Temple and Lehmann bounds for a Coulomb-plus-square-root potential for strangeonium in the p wave

In the continuum in three dimensions, H = −2∇² + V(r), in GeV and GeV⁻¹, for two quarks of mass 0.5, with V(r) = −0.2/r + 0.7√r. Bound the lowest level E with ℓ = 1, using N-term polynomials in r times r² e^(−0.5r) or in r² times r² e^(−0.04r²) as reduced radial functions. Errors are relative to the kinetic energy.

Bounds are rounded outwards (lower ones down, upper ones up), and Temple's parameter ρ is rounded down. Errors and the gap come from the printed numbers.

Temple's bound, E ≥ ⟨H⟩ − σ²/(ρ − ⟨H⟩) with σ² = ⟨H²⟩ − ⟨H⟩², follows from (H − E)(H − ρ) ≥ 0. It needs a ρ above ⟨H⟩ and no higher than the rest of this sector's spectrum. Interval arithmetic shows V + 4/r² ≥ 2.8347 + 0.03359928/sinh²(0.11r) − 1.72598272 sech²(0.11r). That Pöschl–Teller potential, a constant plus 2[α²s(s − 1)/sinh²(αr) − α²b(b + 1) sech²(αr)] with α = 0.11, s = 1.78 and b = 7.96, adds 2[−α²(b − s − 2n)²] to that constant for n nodes. It therefore has its second level at 2.8347 + 2[−(0.11·4.18)²] ≈ 2.4119, so take ρ = 2.41. For reference, node counting gives 1.94251178 < E < 1.94251179, with a kinetic energy near 0.415. The tables give the N-term Ritz upper bound, that state's variance and Temple bound, and Lehmann's lower bound. Brackets give errors from the middle of the node count's interval.

For u = r² e^(−0.5r), Hu/u = 3.8/r − 0.5 + 0.7√r. ⟨1/r⟩ = 1/4 = 0.25 and ⟨√r⟩ = 315√π/256 ≈ 2.180949, so ⟨H⟩ ≈ 1.976664. The square is 14.44/r² − 3.8/r + 5.32/√r + 0.25 − 0.7√r + 0.49r, so ⟨H²⟩ ≈ 1.203333 − 0.950000 + 2.578366 + 0.250000 − 1.526664 + 2.450000 ≈ 4.005035 and σ² ≈ 0.09783. Temple subtracts 0.09783/0.4333 ≈ 0.2258.
With u normalized and ru added, the matrices of 1, H and H² are S ≈ [[1, 5], [5, 30]], H ≈ [[1.97666, 9.69665], [9.69665, 60.5783]] and G ≈ [[4.00504, 18.6719], [18.6719, 123.57]]. From the unrounded entries, Ritz's equation is λ² − 4.58233λ + 5.14355 ≈ 0. Lehmann's bound, the best Temple bound in the span, is the root below ρ of det(G − ρH − λ(H − ρS)), here λ² − 7.62168λ + 11.0037 ≈ 0.
N | Ritz | its σ² | its Temple bound | Lehmann
1 | 1.9767 (8.2%) | 0.0978 | 1.750 (46%) | 1.750 (46%)
2 | 1.966 (5.7%) | 0.0422 | 1.870 (17%) | 1.9349 (1.8%)
3 | 1.94411 (0.39%) | 0.00227 | 1.9392 (0.80%) | 1.9406 (0.46%)
4 | 1.94316 (0.16%) | 0.00425 | 1.9340 (2.1%) | 1.9410 (0.36%)
6 | 1.942536 (0.0058%) | 0.0000493 | 1.942430 (0.020%) | 1.942450 (0.015%)
8 | 1.9425152 (0.00082%) | 0.0000347 | 1.942440 (0.017%) | 1.942489 (0.0055%)
At N = 8 (80 ms), the Ritz state's innermost 1% of probability carries 78% of σ², and its outermost 1% carries 8%. The node count's ρ = 2.432 would take Lehmann's bound to 1.9425052 (0.0016%).

For u = r² e^(−0.04r²), Hu/u = −0.2/r + 0.8 + 0.7√r − 0.0128r². ⟨1/r⟩ = 4√2/(15√π) ≈ 0.21276922, ⟨√r⟩ ≈ 2.2749634 and ⟨r²⟩ = 125/4 = 31.25, so ⟨H⟩ ≈ 1.9499205. The square is 0.04/r² − 0.32/r − 0.28/√r + 0.64 + 1.12√r + 0.49512r − 0.02048r² − 0.01792r^(5/2) + 0.00016384r⁴, so ⟨H²⟩ ≈ 0.002133 − 0.068086 − 0.126919 + 0.640000 + 2.547959 + 2.633657 − 0.640000 − 1.401377 + 0.224000 ≈ 3.811367 and σ² ≈ 0.009177. Temple subtracts 0.009177/0.4601 ≈ 0.01995.
Adding r²u gives S ≈ [[1, 31.25], [31.25, 1367.19]], H ≈ [[1.94992, 61.1775], [61.1775, 2885.48]] and G ≈ [[3.81137, 120.182], [120.182, 6188.36]]. From the unrounded entries, Ritz's equation is λ² − 4.423156λ + 4.822462 ≈ 0. Lehmann's is λ² − 4.788263λ + 5.516476 ≈ 0.
N | Ritz | its σ² | its Temple bound | Lehmann
1 | 1.94993 (1.8%) | 0.00918 | 1.929 (3.3%) | 1.929 (3.3%)
2 | 1.9497 (1.7%) | 0.00902 | 1.930 (3.0%) | 1.930 (3.0%)
3 | 1.94365 (0.27%) | 0.00283 | 1.9375 (1.2%) | 1.9391 (0.82%)
4 | 1.94324 (0.18%) | 0.00207 | 1.9388 (0.89%) | 1.9392 (0.80%)
6 | 1.942683 (0.041%) | 0.000789 | 1.9409 (0.39%) | 1.9411 (0.34%)
8 | 1.942574 (0.015%) | 0.000393 | 1.94173 (0.19%) | 1.94178 (0.18%)
At N = 8 (0.1 s), the Ritz state's innermost 1% of probability carries 59% of σ², and its outermost 1% carries 6%.

With ρ = 2.41, the tables give at best 1.942489 ≤ E ≤ 1.9425152, a gap of 0.0063%.